Gap of an XYZ ferromagnet at its factorizing field on the triangular lattice with a site on every edge

Spins ½ sit on the triangular lattice with a site on every edge (each corner site has 6 neighbours; each edge site has 2 neighbours). H sums a term h over the bonds: P + 3Q, where P projects on |↑↑⟩ − 3|↓↓⟩ and Q on the singlet. Bound the least nonzero level Δ in the limit of large tori.

All bounds are rounded outwards (lower ones down, upper ones up). The percentage width comes from the printed bounds.

In Pauli matrices, h = 1 − (9/10)XX′ − (3/5)YY′ − (1/2)ZZ′ − (1/5)(Z + Z′). The two uniform products of |↑⟩ ± (√3/3)|↓⟩ have zero energy, and overlap by 1/2 per site.

Upper bounds. Call one ground state's spin 0 and the orthogonal spin 1. Then h gives 01 the energy 9/5 and 11 the energy 2/5, with amplitude −6/5 for 01 ↔ 10 and −√3/5 for 01 ↔ 11. Waves of a few flips become orthogonal to both ground states on large tori. One flip spread evenly over all sites costs 3 × 3/5 = 9/5. The normalized uniform waves of one flip on corner sites, one flip on edge sites and two on bonds have the matrix [[54/5,−12√3/5,−3√2/5], [−12√3/5,18/5,−√6/5], [−3√2/5,−√6/5,56/5]], whose lowest level gives Δ ≤ 1.64. The best one-flip Bloch wave found gives Δ ≤ 1.71. Bloch waves of all configurations within 1, 2, 3 moves of one flip (10, 46, 200 per cell, 0.09 s) give 1.64, 1.61, 1.60, and 97.2% of the best one's weight is on single flips. Allowing up to 5 moves gains nothing in the first 3 digits.

Lower bounds come from H² ≥ γH. In H², products of disjoint bonds are ≥ 0, and adjacent ones obey {h,h′} ≥ −c(h + h′), with c set by the worse parity sector of three spins:
on ↓↑↑, ↑↓↑, ↑↑↓, ↓↓↓: h + h′ = [[16,−15,0,−3], [−15,30,−15,0], [0,−15,16,−3], [−3,0,−3,18]]/10, {h,h′} = [[15,−120,117,−36], [−120,225,−120,45], [117,−120,15,−36], [−36,45,−36,81]]/50, c = 51/40
Also h ≤ h² ≤ 3h. So each bond is left with γ = 1 − 6 × 1.275 ≈ −6.7, which proves nothing.

Knabe's argument squares the star of bonds at each site, which counts each adjacent pair once and each h² twice. The star of 6 at corner sites has gap ≥ 0.721 and the star of 2 at edge sites has gap (14 − √106)/5 ≥ 0.74. Then each bond is left with γ = 0.721 + 0.74 − 3 ≈ −1.5, which proves nothing.
The hexagons of bonds have gap ≥ 0.799. Square each instead, with weight 1/2 so that no product is overcounted, correct the count of h², and pay c for the adjacent pairs left over. Then each bond is left with γ = 1 × 0.799 − 4 × 1.275 ≈ −4.3, which proves nothing.

A semidefinite program instead splits H² − γH, sharing out its nearby products and each P and Q among clusters so that every cluster's operator is ≥ 0:
clusters added | shapes so far | unknown weights | Δ ≥ | seconds
three connected sites | 2 | 4 | fails (≈ −4.8) | 0.01
a site with its neighbours and all their mutual bonds | 3 | 7 | 0.262 | 0.1
loops of 6 sites | 4 | 13 | 0.550 | 0.1
all connected sets of 4 | 7 | 34 | 0.565 | 0.2
all connected sets of 5 | 19 | 147 | 0.627 | 0.5
Without the products of disjoint bonds, the last row would give 0.279.

So 0.627 ≤ Δ ≤ 1.60, a width of 61% of the upper bound.